²¹Ne in Elliott's model with Majorana exchange and spin–orbit coupling: Casimir bounds

²¹Ne is modelled as two protons and three neutrons in the sd shell, a finite basis of six oscillator orbitals, outside ¹⁶O. In MeV,
H = −0.02 Q·Q − 0.5 M − 2 Σl·s,
where Q = Σ √(16π/5) r²Y₂ is Elliott's quadrupole operator within the shell (oscillator length 1), M sums the exchange of positions over all pairs, and Σl·s is the spin–orbit coupling. Bound the ground-state energy E.

Bounds are rounded outwards (lower ones down, upper ones up). Gaps come from the printed numbers.

E is at least the sum of the terms' separate minima, which group theory bounds. Q·Q = 4C − 3L(L + 1) ≤ 4C, with the SU(3) Casimir C = λ² + μ² + λμ + 3λ + 3μ. The orbital symmetry is a Young diagram of 5 boxes, with at most four columns (for the four spin–isospin states). Its greatest C comes from giving its rows to orbitals (n_z, n_x, n_y) in an extreme order, with λ = Σ(n_z − n_x) and μ = Σ(n_x − n_y). For [4 1],
4·(2,0,0) + (1,1,0) = (9, 1, 0), so (λ, μ) = (8, 1) and C = 100.
M is fixed by the diagram, as pairs in a row minus pairs in a column: 6 − 1 = 5.
The six diagrams are:
diagram | quanta | (λ, μ) | C | M | −0.08 C − 0.5 M
[4 1] | (9, 1, 0) | (8, 1) | 100 | 5 | −10.5
[3 2] | 3·(2,0,0) + 2·(1,1,0) = (8, 2, 0) | (6, 2) | 76 | 2 | −7.08
[3 1 1] | 3·(2,0,0) + (1,1,0) + (1,0,1) = (8, 1, 1) | (7, 0) | 70 | 0 | −5.6
[2 2 1] | 2·(2,0,0) + 2·(1,1,0) + (1,0,1) = (7, 2, 1) | (5, 1) | 49 | −2 | −2.92
[2 1 1 1] | 2·(2,0,0) + (1,1,0) + (1,0,1) + (0,2,0) = (6, 3, 1) | (3, 2) | 34 | −5 | −0.22
[1 1 1 1 1] | (2,0,0) + (1,1,0) + (1,0,1) + (0,2,0) + (0,1,1) = (4, 4, 2) | (0, 2) | 10 | −10 | 4.2

Next, l·s is 1 in d5/2, 0 in s1/2 and −3/2 in d3/2. Filling in that order with protons and with neutrons, Σl·s ≤ [2·1] + [3·1] = 5. Together, E ≥ −10.5 − 2·5 = −20.5 MeV.

The density-matrix conditions DQG (⟨O†O⟩ ≥ 0 for O quadratic in the nucleon operators) and T1, T2 (⟨O†O + OO†⟩ ≥ 0 for cubic O), averaged over isospin with ⟨T²⟩ ≥ 3/4, treat the terms together. The caps Q·Q ≤ 400, M ≤ 5 and Σl·s ≤ 5 can be added to them. Gaps to the best upper bound are shares of the quadrupole energy's cap, 8 MeV, and the relaxations' means are uncertified.
method | bound | gap | ⟨Q·Q⟩ | ⟨M⟩ | ⟨Σl·s⟩ | time
separate minima | ≥ −20.50 | 62% | – | – | – | –
DQG | ≥ −16.81 | 15% | 336.38 | 4.13 | 4.00 | 90 ms
DQG, caps | ≥ −16.81 | 15% | 336.38 | 4.13 | 4.00 | 0.1 s
DQG, T1, T2 | ≥ −16.44 | 11% | 324.74 | 3.91 | 3.99 | 0.9 s
DQG, T1, T2, caps | ≥ −16.44 | 11% | 324.74 | 3.91 | 3.99 | 0.8 s
Hartree–Fock | ≤ −14.63 | – | 258.44 | 2.83 | 4.02 | 0.1 s
diagonalization | ≤ −15.58 | – | 299.38 | 3.31 | 3.97 | 70 ms

With T1 and T2, the caps add nothing to these digits. In the best trial state, the terms fall short of their caps by 0.02·(400 − 299.38) ≈ 2.01 MeV (Q·Q), 0.5·(5 − 3.31) ≈ 0.85 MeV (M) and 2·(5 − 3.97) ≈ 2.06 MeV (Σl·s). In all, −16.44 ≤ E ≤ −15.58 MeV, with the lower bound from the row for DQG, T1 and T2, whose own certificate isn't printed. Since no other term can pass its cap, the ground state has ⟨Q·Q⟩ ≥ (15.58 − 0.5·5 − 2·5)/0.02 ≥ 154.